Bose–Hubbard model on the star lattice at fixed chemical potential: moment bootstrap

Each site of the infinite star lattice (the 3.12.12 tiling, whose triangles are joined by link bonds) holds any number of bosons, n = b†b. A site has 2 triangle bonds and 1 link bond.
H = −Σ_triangle (b_i†b_j + h.c.) − ¼ Σ_link (b_i†b_j + h.c.) + 4 Σ n_i(n_i − 1) − 5 Σ n_i.
Bound e, the lowest energy per site over all particle numbers.

Bounds and proved ranges are rounded outwards (lower ends down, upper ends up). Gaps come from the rounded bounds.

For a first lower bound, dropping (b_i − b_j)†(b_i − b_j) ≥ 0 from every bond leaves 4n(n − 1) − (29/4)n on each site. For n = 0, 1, 2, … this convex function starts 0, −29/4, −13/2, 9/4, so e ≥ −29/4.

Trial states give the upper bounds −5.528 from a mean-field product with ⟨n⟩ = 1.23 and |⟨b⟩| = 0.88; −5.767 from a product of clusters of 3 sites.

The bootstrap works with the moments of a large periodic lattice's ground state, which stays a ground state when averaged over the space group, complex conjugation and the global phase. Let 1 be a neighbour of site 0 across a triangle bond and 2 be a neighbour across a link bond, and average over the choices. Then
e = −5⟨n⟩ + 4⟨b†²b²⟩ − 2⟨b₀†b₁⟩ − ¼⟨b₀†b₂⟩.
Minimizing this under constraints that the ground state obeys gives a lower bound. For any operators O, the matrix ⟨O†O′⟩ is positive (positivity), and ⟨[H, O]⟩ = 0 (stationarity). As no O can lower the energy, the matrix G(O, O′) = ½⟨O†[H, O′] + O′†[H, O]⟩ is positive too (stability). For example,
G(b, b) = 5⟨n⟩ − 8⟨b†²b²⟩ + 2⟨b₀†b₁⟩ + ¼⟨b₀†b₂⟩
G(b†, b†) = −5 + 11⟨n⟩ + 8⟨b†²b²⟩ − 2⟨b₀†b₁⟩ − ¼⟨b₀†b₂⟩
G(n, n) = 2⟨b₀†b₁⟩ + ¼⟨b₀†b₂⟩
G(b², b²) = 2⟨b†²b²⟩ − 16⟨b†³b³⟩ + 4⟨b₀†²b₀b₁⟩ + ½⟨b₀†²b₀b₂⟩
G(b†b², b†b²) = −3⟨b†²b²⟩ − 19⟨b†³b³⟩ − 8⟨b†⁴b⁴⟩ + 4⟨b₀†²b₀b₁⟩ + ½⟨b₀†²b₀b₂⟩ + 2⟨b₀†³b₀²b₁⟩ + ¼⟨b₀†³b₀²b₂⟩
G(b†², b†²) = −4 + 88⟨n⟩ + 94⟨b†²b²⟩ + 16⟨b†³b³⟩ − 8⟨b₀†b₁⟩ − ⟨b₀†b₂⟩ − 4⟨b₀†²b₀b₁⟩ − ½⟨b₀†²b₀b₂⟩
G(b, b†b²) = −3⟨b†²b²⟩ − 8⟨b†³b³⟩ + 2⟨b₀†²b₀b₁⟩ + ¼⟨b₀†²b₀b₂⟩

The first rung is positivity for the operators 1, b₀², b₀³, and b, b† and n on site 0 and its 3 neighbours. Later rungs add stationarity and stability, which grow with the moments in use, and these groups of operators with their adjoints (not counting any that the first rung has):
hops (6 operators): b_i†b_j, n_j on bonds at site 0
far (36 operators): b within four steps
two-step (14 operators): b_i†b_k for two-step paths that contain site 0, other than the hops
cubics (32 operators): b_i, n_i b_i, n_i b_j, b_i†b_j² on the hops' bonds
pairs (13 operators): b_i², b_i b_j there
quartics (19 operators): b_i†²b_i², b_i†²b_i b_j, n_i n_j there
integers: ⟨O†(n₀ − m)(n₀ − m − 1)O′⟩ is positive, for m = 0…3 and O of degree 2 or less
Each dual certificate is checked in interval arithmetic. Its residual is controlled by a priori bounds ⟨b†ᵏbᵏ⟩ ≤ 2.0, 1.8, 0.93, 0.57, … for k = 1, 2, …, which follow from G(bᵏ, bᵏ) ≥ 0.

Each row keeps the earlier constraints. Where there was a choice, the first column shows the gap that each candidate would leave, and the best was taken. Gaps to −5.767 are relative to the size of the best trial state's hopping energy, which is 1.94.
gap if added | added | moments | largest matrix | e ≥ | gap | seconds (other candidates excluded)
– | first rung | 9 | 5 | −7.911 | 111% | 0.02
– | stationarity and stability | 16 | 5 | −7.911 | 111% | 0.03
hops 21%, far 111%, two-step 38%, cubics 25%, pairs 111%, quartics 65%, integers 76% | hops | 60 | 11 | −6.167 | 21% | 0.04
far 21%, two-step 19%, cubics 15%, pairs 16%, quartics 8.8%, integers 21% | quartics | 141 | 30 | −5.938 | 8.8% | 0.08
far 8.8%, two-step 7.1%, cubics 8.4%, pairs 8.8%, integers 8.1% | two-step | 187 | 44 | −5.904 | 7.1% | 0.1
far 7.0%, cubics 6.9%, pairs 7.0%, integers 6.6% | integers | 201 | 44 | −5.895 | 6.6% | 0.2
far 6.5%, cubics 5.9%, pairs 6.5% | cubics | 329 | 44 | −5.881 | 5.9% | 0.4
far 5.2%, pairs 5.8% | far | 777 | 44 | −5.868 | 5.2% | 2
– | pairs | 777 | 44 | −5.867 | 5.2% | 2
The last rung has 129 stationarity equations. Its gap is 15% without stability, 11% without quartics, 6.8% without hops, 6.5% without cubics, 6.1% without integers, 6.0% without two-step, 5.8% without far, 5.4% without stationarity and still 5.2% without pairs.

Some optimal moments of the first and last rungs follow. They are uncertified, and quantities at an optimum use their unrounded values. Extremizing a moment on the last rung, with the energy held below the best trial state's, proves a range for it. A dash marks a first-rung moment that isn't in e.
moment | first rung | last rung | proved range
⟨n⟩ | 1.41 | 1.25 | 1.08 to 1.40
⟨b†²b²⟩ | 0.57 | 0.59 | 0.29 to 0.89
⟨b₀†b₁⟩ | 1.41 | 0.91 | 0.68 to 1.08
⟨b₀†b₂⟩ | 1.41 | 0.67 | 0.15 to 0.93
⟨n₀n₁⟩ | – | 1.45 | 1.10 to 1.82
⟨b†³b³⟩ | – | 0.047 | 0.013 to 0.101
At the last optimum, G(b, b†b²)² ≤ G(b, b) G(b†b², b†b²) reads 0.450² ≤ 3.51 × 0.988. The density is strictly between 1 and 2, which excludes a Mott insulator of integer filling. Maximizing e under the same constraints, with no trial state, gives e ≤ −4.907. In all, −5.867 ≤ e ≤ −5.767. Fitted to the last rung's moments, the operator A ≈ b₀ + 1.84n₀b₀ − 0.6 Σ_triangle b_j − 0.14 Σ_link b_j + 0.06n₀ Σ_triangle b_j + 0.032n₀ Σ_link b_j − 0.76 Σ_triangle n_j b_j − 0.12 Σ_link n_j b_j has ⟨A†A⟩ = 0.0043 before rounding, against 1.2 for its first term alone, so its square is a nearly tight constraint.

With stationarity, stability, hops, quartics and two-step added, at other chemical potentials:
coefficient of Σ n | e ≥ | trial state's e | ⟨n⟩
−1 | −1.83 | −1.65 | 0.63 to 1.01
−3 | −3.683 | −3.607 | 0.87 to 1.12
−7 | −8.74 | −8.53 | 1.31 to 1.76
−9 | −12.13 | −11.87 | 1.56 to 2.01